Three-index conditions on a few orbitals: hydrogen sulfide (H₂S) with H1–S–H2 at 150°, (6e, 5o)

The model geometry is C2v, with these bond lengths in Å: each S–H 1.35. Angle: H1–S–H2 92°. From there the angle H1–S–H2 is set to 150°. H is the Coulomb Hamiltonian of 6 electrons in the 5 natural orbitals of a ¹A₁ CASSCF/cc-pVDZ solution, with 6 inner orbitals (4 a₁, 1 b₁, 1 b₂) kept full. This finite model is defined by its integrals in double precision, and its lower bounds say nothing about the continuum.

Orbitals (C2v labels; main atomic weights):
1 (b₁): S 3pπ
2 (a₁): σ(S–H); S 3p 55%, H 1s 33%
3 (b₂): σ(S–H); S 3p 53%, H 1s 45%
4 (a₁): σ*(S–H); H 1s 56%, S 3s 21%
5 (b₂): σ*(S–H); H 1s 52%, S 3p 42%

The determinant Φ with occupations |22200⟩ lies at −398.6138 hartree. E is H's lowest singlet eigenvalue, in millihartree (mEh) from there, and −E will be called the correlation energy. On which orbitals must T1 and T2′ be imposed to mend the DQG lower bound?

Energy bounds are rounded outwards (lower ones down, upper ones up). The gaps and percentages that follow come from the printed numbers.

⟨H⟩ is linear in the one- and two-electron density matrices (the moments), so its minimum under conditions that every state obeys is a lower bound, here certified in interval arithmetic. The minimizing moments are called the optimum. With annihilators a, occupations n = a†a and their total N, ⟨B†B⟩ ≥ 0 for any linear combination B of monomials aa (D), a†a† (Q) or a†a (G). For aaa (T1) or a†aa (T2), the three-electron terms cancel in ⟨B†B + BB†⟩ ≥ 0. T2′ is ⟨B†B + CC†⟩ ≥ 0, where C is of type a†aa and B adds single annihilators to it. The moments are spin-invariant, and obey the sum rules ⟨X(N − 6)⟩ = ⟨XS_z⟩ = 0 for X = 1 or a†a.

Full CI (18 ¹A₁ functions) gives a state Ψ with the leading weights |22200⟩ 0.970, |21111⟩ 0.0093, |20220⟩ 0.0091, |22020⟩ 0.0084, |22002⟩ 0.0020, |02220⟩ 0.00097 and occupations 1.998, 1.971, 1.970, 0.047, 0.015. Ψ proves E ≤ −37.7671 and is numerically exact, so a lower bound's gap to that is its own slack. DQG gives E ≥ −38.338 in 0.03 s, a gap of 0.5709 mEh, or 1.5% of the correlation energy.

Restricted to k orbitals, T1 and T2′ are matrices with one row for each operator, or k(2k² − k + 1) spin-adapted rows. The DQG optimum, with (uncertified) occupations 1.997, 1.970, 1.970, 0.047, 0.015, violates them by over 10⁻⁵ on 6 of the 10 pairs, 10 of the 10 triples and 5 of the 5 quadruples of orbitals. An eigenvalue is the least value of a condition's mean square over B with coefficients of norm 1. Each line below adds the conditions on one of the most violated sets to DQG, or on all sets of a size at once, as separate matrices.
orbitals | rows | lowest eigenvalue | E ≥ | DQG gap closed
{1,3} | 14 | −0.00022 | −38.332 | 1.1%
{1,5} | 14 | −0.00015 | −38.332 | 1.1%
{2,4,5} | 48 | −0.00060 | −38.229 | 19%
{2,3,5} | 48 | −0.00034 | −38.118 | 39%
{3,4,5} | 48 | −0.00028 | −38.237 | 18%
{2,3,4,5} | 116 | −0.0011 | −37.8145 | 92%
{1,2,4,5} | 116 | −0.00062 | −38.174 | 29%
{1,2,3,5} | 116 | −0.00035 | −38.098 | 42%
{1,2,3,4} | 116 | −0.00032 | −38.223 | 20%
all pairs | 140 | – | −38.320 | 3.2%
all triples | 480 | – | −38.032 | 54%
all quadruples | 580 | – | −37.8132 | 92%

Now grow the best of those quadruples, 2, 3 [σ(S–H)] and 4, 5 [σ*(S–H)], by adding each time the orbital that exposes the lowest eigenvalue. The DQG optimum violates T1 on the set. Take B₁ = a₅↑a₃↑a₂↓ and B₂ = a₅↓a₃↑a₂↑ (braces are anticommutators).
rounded mean of | Ψ | DQG
{B₁†, B₁} = n₂↓n₃↑n₅↑ + (1−n₂↓)(1−n₃↑)(1−n₅↑) = 1 − n₂↓ − n₃↑ − n₅↑ + n₂↓n₃↑ + n₂↓n₅↑ + n₃↑n₅↑ | 0.00410 | 0.00378
{B₂†, B₂} = n₂↑n₃↑n₅↓ + (1−n₂↑)(1−n₃↑)(1−n₅↓) | 0.00012 | −0.00001
{B₁†, B₂} = [n₃↑ + (1−n₃↑)]a†₂↓a†₅↑a₅↓a₂↑ = a†₂↓a†₅↑a₅↓a₂↑ | 0.00054 | 0.00064
The last column's −0.00001 for B₂ is already impossible, and the cross term makes it worse. For B = B₁ − 4B₂, ⟨B†B + BB†⟩ = 0.00378 − 16×0.00001 − 8×0.00064 = −0.00150, against 0.00170 in Ψ.
The DQG optimum violates T2′ on the set. Take B₁ = a†₄↓a₅↑a₂↑, B₂ = a†₅↓a₅↑a₃↑ and B₃ = a†₄↓a₅↑a₄↑.
rounded mean of | Ψ | DQG
{B₁†, B₁} = n₂↑(1−n₄↓)n₅↑ + (1−n₂↑)n₄↓(1−n₅↑) = n₄↓ − n₂↑n₄↓ + n₂↑n₅↑ − n₄↓n₅↑ | 0.01105 | 0.01186
{B₂†, B₂} = n₃↑n₅↑(1−n₅↓) + (1−n₃↑)(1−n₅↑)n₅↓ | 0.00406 | 0.00364
{B₃†, B₃} = n₄↑(1−n₄↓)n₅↑ + (1−n₄↑)n₄↓(1−n₅↑) | 0.00008 | 0.00012
{B₁†, B₂} = −[n₅↑ + (1−n₅↑)]a†₂↑a†₅↓a₄↓a₃↑ = −a†₂↑a†₅↓a₄↓a₃↑ | −0.00627 | −0.00653
{B₁†, B₃} = [(1−n₄↓)n₅↑ − n₄↓(1−n₅↑)]a†₂↑a₄↑ = −(n₄↓ − n₅↑)a†₂↑a₄↑ | −0.00015 | −0.00013
{B₂†, B₃} = −[n₅↑ + (1−n₅↑)]a†₃↑a†₄↓a₅↓a₄↑ = −a†₃↑a†₄↓a₅↓a₄↑ | 0.00012 | 0.00056
For B = B₁ + 2B₂ − 2B₃, the last column gives ⟨B†B + BB†⟩ = 0.01186 + 4×0.00364 + 4×0.00012 − 4×0.00653 + 4×0.00013 − 8×0.00056 = −0.00318, against 0.00217 in Ψ. With 116 rows on {2,3,4,5} (0.06 s), E ≥ −37.8145: 92% of the DQG gap is closed.

Orbital 1 [S 3pπ] comes last. The previous optimum violates T1 on the enlarged set. Take B₁ = a₃↓a₂↑a₁↑, B₂ = a₃↑a₂↓a₁↑, B₃ = a₅↑a₄↓a₁↑ and B₄ = a₅↓a₄↑a₁↑.
rounded mean of | Ψ | optimum
{B₁†, B₁} = n₁↑n₂↑n₃↓ + (1−n₁↑)(1−n₂↑)(1−n₃↓) = 1 − n₁↑ − n₂↑ − n₃↓ + n₁↑n₂↑ + n₁↑n₃↓ + n₂↑n₃↓ | 0.97420 | 0.97415
{B₂†, B₂} = n₁↑n₂↓n₃↑ + (1−n₁↑)(1−n₂↓)(1−n₃↑) | 0.97420 | 0.97415
{B₃†, B₃} = n₁↑n₄↓n₅↑ + (1−n₁↑)(1−n₄↓)(1−n₅↑) | 0.00478 | 0.00469
{B₄†, B₄} = n₁↑n₄↑n₅↓ + (1−n₁↑)(1−n₄↑)(1−n₅↓) | 0.00478 | 0.00469
{B₁†, B₂} = [n₁↑ + (1−n₁↑)]a†₂↑a†₃↓a₃↑a₂↓ = a†₂↑a†₃↓a₃↑a₂↓ | −0.00460 | −0.00463
{B₁†, B₃} = [n₁↑ + (1−n₁↑)]a†₂↑a†₃↓a₅↑a₄↓ = a†₂↑a†₃↓a₅↑a₄↓ | −0.04488 | −0.04490
{B₁†, B₄} = [n₁↑ + (1−n₁↑)]a†₂↑a†₃↓a₅↓a₄↑ = a†₂↑a†₃↓a₅↓a₄↑ | 0.05080 | 0.05079
{B₂†, B₃} = [n₁↑ + (1−n₁↑)]a†₂↓a†₃↑a₅↑a₄↓ = a†₂↓a†₃↑a₅↑a₄↓ | 0.05080 | 0.05079
{B₂†, B₄} = [n₁↑ + (1−n₁↑)]a†₂↓a†₃↑a₅↓a₄↑ = a†₂↓a†₃↑a₅↓a₄↑ | −0.04488 | −0.04490
{B₃†, B₄} = [n₁↑ + (1−n₁↑)]a†₄↓a†₅↑a₅↓a₄↑ = a†₄↓a†₅↑a₅↓a₄↑ | −0.00460 | −0.00456
For B = B₁ − B₂ + 10B₃ − 10B₄, the last column gives ⟨B†B + BB†⟩ = 0.97415 + 0.97415 + 100×0.00469 + 100×0.00469 + 2×0.00463 − 20×0.04490 − 20×0.05079 − 20×0.05079 − 20×0.04490 + 200×0.00456 = −0.02004, against 0.00640 in Ψ.
The previous optimum violates T2′ on the enlarged set. Take B₁ = a†₁↓a₅↑a₄↑, B₂ = a†₂↓a₃↑a₁↑ and B₃ = a†₁↓a₃↑a₂↑, with {B₁†, B₂} = 0.
rounded mean of | Ψ | optimum
{B₁†, B₁} = (1−n₁↓)n₄↑n₅↑ + n₁↓(1−n₄↑)(1−n₅↑) = n₁↓ − n₁↓n₄↑ − n₁↓n₅↑ + n₄↑n₅↑ | 0.969605 | 0.969639
{B₂†, B₂} = n₁↑(1−n₂↓)n₃↑ + (1−n₁↑)n₂↓(1−n₃↑) | 0.009600 | 0.009691
{B₃†, B₃} = (1−n₁↓)n₂↑n₃↑ + n₁↓(1−n₂↑)(1−n₃↑) | 0.001194 | 0.001103
{B₁†, B₃} = [(1−n₁↓) + n₁↓]a†₄↑a†₅↑a₃↑a₂↑ = a†₄↑a†₅↑a₃↑a₂↑ | 0.005922 | 0.005893
{B₂†, B₃} = −[n₃↑ + (1−n₃↑)]a†₁↑a†₁↓a₂↓a₂↑ = −a†₁↑a†₁↓a₂↓a₂↑ | −0.003136 | −0.003239
For B = B₁ − 39B₂ − 117B₃, the last column gives ⟨B†B + BB†⟩ = 0.969639 + 1521×0.009691 + 13689×0.001103 − 234×0.005893 − 9126×0.003239 = −0.129459, against 1.910987 in Ψ. With 230 rows on {1,2,3,4,5} (0.09 s), E ≥ −37.7676: 99.9% of the DQG gap is closed, and 0.0005 mEh (0.0013% of the correlation energy) is left.

Leaving one orbital out loses part of the full gain, from DQG to T1 and T2′ on all orbitals:
orbital | occupation in Ψ | E ≥ | share of the full gain lost
1 [S 3pπ] | 1.998 | −37.8145 | 8.2%
2 [σ(S–H)] | 1.971 | −38.231 | 81%
3 [σ(S–H)] | 1.970 | −38.174 | 71%
4 [σ*(S–H)] | 0.047 | −38.098 | 58%
5 [σ*(S–H)] | 0.015 | −38.223 | 80%

So 4 of the 5 orbitals, with 50% of the rows, bring 92% of what all 5 gain.